A sum of squares for the XXZ model on an open chain of three sites

Each site has a spin ½ with Pauli matrices X, Y, Z, and a string is a product of these. Enclose the lowest eigenvalue E₀ of
  (a) H = 2X₁X₂ + 2Y₁Y₂ + 2X₂X₃ + 2Y₂Y₃ + 3Z₁Z₂ + 3Z₂Z₃
  (b) H = −X₁X₂ − Y₁Y₂ − X₂X₃ − Y₂Y₃ + Z₁Z₂ + Z₂Z₃
  (c) H = −3X₁X₂ − 3Y₁Y₂ − 3X₂X₃ − 3Y₂Y₃ + 2Z₁Z₂ + 2Z₂Z₃
  (d) H = 4X₁X₂ + 4Y₁Y₂ + 4X₂X₃ + 4Y₂Y₃ − Z₁Z₂ − Z₂Z₃

Bounds are rounded outwards (lower ones down, upper ones up). Percentages come from the rounded numbers as printed.

(a) Giving each term its own lowest eigenvalue, E₀ ≥ −14. The aim is to write the energy as a constant plus squares A†A, whose means cannot be negative. H is unchanged by the site permutation (1 3). Average the ground state over the group that this generates, and write ≃ between operators that then have equal means. Then H ≃ 4X₁X₂ + 4Y₁Y₂ + 6Z₁Z₂. In A†A, two strings with real coefficients leave a cross term only if they commute, and a relative factor i reverses that. Take
  A₁ = 3Y₁Z₂X₃ + 6Y₁X₂Z₃ + 3X₁Y₂Z₃ − 2iZ₁Z₃
    A₁†A₁ = 58 + 36Y₂Y₃ + 36Z₁Z₂ + 24X₁X₂ − 12Y₁Y₂ ≃ 58 + 24Y₁Y₂ + 36Z₁Z₂ + 24X₁X₂
Let W = A₁†A₁, and compare it with the energy term by term:
operator | coefficient in W | in 6H
X₁X₂ | 24 | 24
Y₁Y₂ | 24 | 24
Z₁Z₂ | 36 | 36
1 | 58 | 0
So 6H ≃ W − 58. As ⟨W⟩ ≥ 0, E₀ ≥ −29/3 ≥ −9.6667.

For an upper bound, take the state (unnormalized, with Z = 1 on ↑):
  2|↑↓↓⟩ − 5|↓↑↓⟩ + 2|↓↓↑⟩ on sites 1, 2 and 3, with ⟨X₁X₂⟩ = ⟨Y₁Y₂⟩ = ⟨X₂X₃⟩ = ⟨Y₂Y₃⟩ = −20/33, ⟨Z₁Z₂⟩ = ⟨Z₂Z₃⟩ = −25/33
This gives ⟨H⟩ = 2·(−20/33) + 2·(−20/33) + 2·(−20/33) + 2·(−20/33) + 3·(−25/33) + 3·(−25/33) = −310/33 ≤ −9.3939.

Hence −9.6667 ≤ E₀ ≤ −9.3939, a gap of 2.9% of the trial energy's depth below the spectrum's mean (at 0). Numerically (uncertified) E₀ ≈ −9.4031, so the lower bound has 97% of the slack.

(b) Term by term, E₀ ≥ −6. Average as before. Then H ≃ −2X₁X₂ − 2Y₁Y₂ + 2Z₁Z₂. Take
  A₁ = 8 − 11X₁X₂ − X₂X₃ + 5iX₁Y₂Z₃ + 5iX₁Z₂Y₃ − X₁X₃
    A₁†A₁ = 237 − 174X₁X₂ + 56X₂X₃ + 6X₁X₃ + 120Z₂Z₃ − 120Y₂Y₃ ≃ 237 − 118X₁X₂ + 6X₁X₃ + 120Z₁Z₂ − 120Y₁Y₂
Let W = A₁†A₁:
operator | in W | in 60H
X₁X₂ | −118 | −120
Y₁Y₂ | −120 | −120
Z₁Z₂ | 120 | 120
X₁X₃ | 6 | 0
1 | 237 | 0
So 60H ≃ W − 237 − 2X₁X₂ − 6X₁X₃. As ⟨W⟩ ≥ 0 and no string's mean exceeds 1 in size, E₀ ≥ (−237 − 2 − 6)/60 = −49/12 ≥ −4.0834.

For an upper bound, take the state:
  2|↑↑↓⟩ + 4|↑↓↑⟩ − |↑↓↓⟩ + 2|↓↑↑⟩ − 2|↓↑↓⟩ − |↓↓↑⟩ on sites 1, 2 and 3, with ⟨X₁X₂⟩ = ⟨Y₁Y₂⟩ = ⟨X₂X₃⟩ = ⟨Y₂Y₃⟩ = 2/3, ⟨Z₁Z₂⟩ = ⟨Z₂Z₃⟩ = −2/3
This gives ⟨H⟩ = −2/3 − 2/3 − 2/3 − 2/3 − 2/3 − 2/3 = −4.

Hence −4.0834 ≤ E₀ ≤ −4, a gap of 2.1% of the trial energy's depth below the spectrum's mean (at 0). Numerically E₀ ≈ −4.0000, so the lower bound has all of the slack.

(c) Term by term, E₀ ≥ −16. Average as before. Then H ≃ −6X₁X₂ − 6Y₁Y₂ + 4Z₁Z₂. Take
  A₁ = 2Y₁Y₂ + 4Z₂Z₃ + 6iY₁X₂Z₃ + 3Y₁Y₃
    A₁†A₁ = 65 + 24Z₂Z₃ + 12Y₂Y₃ − 48Y₁Y₂ − 36X₂X₃ ≃ 65 + 24Z₁Z₂ − 36Y₁Y₂ − 36X₁X₂
Let W = A₁†A₁:
operator | in W | in 6H
X₁X₂ | −36 | −36
Y₁Y₂ | −36 | −36
Z₁Z₂ | 24 | 24
1 | 65 | 0
So 6H ≃ W − 65. Thus E₀ ≥ −65/6 ≥ −10.8334.

For an upper bound, take the state:
  3|↑↑↓⟩ + 5|↑↓↑⟩ + 4|↑↓↓⟩ + 3|↓↑↑⟩ + 7|↓↑↓⟩ + 4|↓↓↑⟩ on sites 1, 2 and 3, with ⟨X₁X₂⟩ = ⟨Y₁Y₂⟩ = ⟨X₂X₃⟩ = ⟨Y₂Y₃⟩ = 43/62, ⟨Z₁Z₂⟩ = ⟨Z₂Z₃⟩ = −37/62
This gives ⟨H⟩ = −3·(43/62) − 3·(43/62) − 3·(43/62) − 3·(43/62) + 2·(−37/62) + 2·(−37/62) = −332/31 ≤ −10.7096.

Hence −10.8334 ≤ E₀ ≤ −10.7096, a gap of 1.2% of the trial energy's depth below the spectrum's mean (at 0). Numerically E₀ ≈ −10.7178, so the lower bound has 93% of the slack.

(d) Term by term, E₀ ≥ −18. Average as before. Then H ≃ 8X₁X₂ + 8Y₁Y₂ − 2Z₁Z₂. Take
  A₁ = 4Z₂Z₃ − 4iY₁X₂Z₃ + iX₁Y₂Z₃ + 3Y₁Y₃
    A₁†A₁ = 42 + 32Y₁Y₂ + 8X₁X₂ − 8Z₁Z₂ + 24X₂X₃ ≃ 42 + 32Y₁Y₂ + 32X₁X₂ − 8Z₁Z₂
Let W = A₁†A₁:
operator | in W | in 4H
X₁X₂ | 32 | 32
Y₁Y₂ | 32 | 32
Z₁Z₂ | −8 | −8
1 | 42 | 0
So 4H ≃ W − 42. Thus E₀ ≥ −21/2 = −10.5.

For an upper bound, take the state:
  3|↑↓↓⟩ − 4|↓↑↓⟩ + 3|↓↓↑⟩ on sites 1, 2 and 3, with ⟨X₁X₂⟩ = ⟨Y₁Y₂⟩ = ⟨X₂X₃⟩ = ⟨Y₂Y₃⟩ = −12/17, ⟨Z₁Z₂⟩ = ⟨Z₂Z₃⟩ = −8/17
This gives ⟨H⟩ = 4·(−12/17) + 4·(−12/17) + 4·(−12/17) + 4·(−12/17) + 8/17 + 8/17 = −176/17 ≤ −10.3529.

Hence −10.5 ≤ E₀ ≤ −10.3529, a gap of 1.4% of the trial energy's depth below the spectrum's mean (at 0). Numerically E₀ ≈ −10.3578, so the lower bound has 97% of the slack.